Building the Kantorovich potential of three electrons on 7 sites of a face-centred cubic lattice

A finite lattice model has three electrons, at most one per site. With coordinates in units of 1/√2, the sites are A (1,0,0), B (0,1,0), C (2,1,0), D (0,0,1), E (1,1,1), F (0,2,1), G (0,1,2). The softened Coulomb pair energy 240/(r + 2) is rounded to w = 80, 70, 64, 60 at squared distances r² = 1, 2, 3, 4. The mean occupations are ρ = A 0.5, B 0.9, C 0.2, D 0.4, E 0.4, F 0.4, G 0.2. A plan is a mixture of configurations (lists of occupied sites) with these means, and V is the least mean repulsion of any plan. No quantum state with these occupations has less.

The pair energies are
   B  C  D  E  F  G
A 80 80 80 80 64 64
B    70 80 80 80 70
C       64 80 64 60
D          80 70 80
E             80 80
F                80

Given any potential u on the sites, call a configuration's repulsion minus its sum of u its net energy. If c is the lowest of the 35 net energies, averaging gives V ≥ c + Σ u_i ρ_i. Start from the Hartree potential Σ_{j≠i} w_ij ρ_j, rounded: u = A 190, B 164, C 198, D 201, E 208, F 193, G 203. The lowest is CDG, with c = 204 − 198 − 201 − 203 = −398, so V ≥ −398 + 563.6 = 165.6.

If every lowest configuration has at most k electrons in a set S, but ρ(S) > k, raising u on S by δ gains δ(ρ(S) − k), until a fuller configuration ties. Each step scans many sets for an S with a large gain. It lists the configurations that are lowest, then one that ties with them soonest and its present net energy.
1. S = B has ρ = 0.9 but gets none from CDG. BCG has 1 there, at 200 − 164 − 198 − 203 = −365, so δ = 33. Now u = (190, 197, 198, 201, 208, 193, 203), c = −398, V ≥ 195.3.
2. S = ABDE has ρ = 2.2 but gets 1 from BCG, CDG. CDE has 2 there, at 224 − 198 − 201 − 208 = −383, so δ = 15. Now u = (205, 212, 198, 216, 223, 193, 203), c = −413, V ≥ 213.3.
3. S = BF has ρ = 1.3 but gets at most 1 from BCG, CDE, CDG. BDF has 2 there, at 230 − 212 − 216 − 193 = −391, so δ = 22. Now u = (205, 234, 198, 216, 223, 215, 203), c = −435, V ≥ 219.9.
4. S = A has ρ = 0.5 but gets none from BCG, BDF. ABF has 1 there, at 224 − 205 − 234 − 215 = −430, so δ = 5. Now u = (210, 234, 198, 216, 223, 215, 203), c = −435, V ≥ 222.4.
5. S = ADEG has ρ = 1.5 but gets 1 from ABF, BCG, BDF. ABG has 2 there, at 214 − 210 − 234 − 203 = −433, so δ = 2. Now u = (212, 234, 198, 218, 225, 215, 205), c = −437, V ≥ 223.4.
6. S = ACE has ρ = 1.1 but gets at most 1 from ABF, ABG, BCG, BDE, BDF. ABE has 2 there, at 240 − 212 − 234 − 225 = −431, so δ = 6. Now u = (218, 234, 204, 218, 231, 215, 205), c = −443, V ≥ 224.
7. S = ACDEFG has ρ = 2.1 but gets 2 from ABE, ABF, ABG, BCG, BDE. AEF has 3 there, at 224 − 218 − 231 − 215 = −440, so δ = 3. Now u = (221, 234, 207, 221, 234, 218, 208), c = −449, V ≥ 224.3.
8. S = ACD has ρ = 1.1 but gets 1 from ABE, ABF, ABG, AEF, BCG, BDE. BCD has 2 there, at 214 − 234 − 207 − 221 = −448, so δ = 1. Now u = (222, 234, 208, 222, 234, 218, 208), c = −450, V ≥ 224.4.

The lowest configurations can now be mixed into ρ, and such a plan attains the bound:
probability | configuration | repulsion | sum of u
0.3 | ABF | 80 + 64 + 80 = 224 | 674
0.3 | BDE | 80 + 80 + 80 = 240 | 690
0.1 | ABG | 80 + 64 + 70 = 214 | 664
0.1 | AEF | 80 + 64 + 80 = 224 | 674
0.1 | BCD | 70 + 80 + 64 = 214 | 664
0.1 | BCG | 70 + 70 + 60 = 200 | 650
Hence V = 0.3·224 + 0.3·240 + 0.1·214 + 0.1·224 + 0.1·214 + 0.1·200 = 224.4, which is 57.44 below the mean field, Σ_{i<j} w_ij ρ_i ρ_j = 281.84. Relative to that 57.44, the gap was 102% initially, 19% after step 2, 3.5% after step 4, 0.70% after step 6 and 0.17% after step 7.

A state with this density exceeds V by its mean net energy above c. The next configurations are ADF (2 above), BCE (4 above), BCF (4 above), BEF (4 above), BEG (4 above) and BDF (6 above), which ties with one other. So any state with this density, quantum or classical, whose repulsion is at most 224.6 has at least 90% of its probability on the eight lowest ones.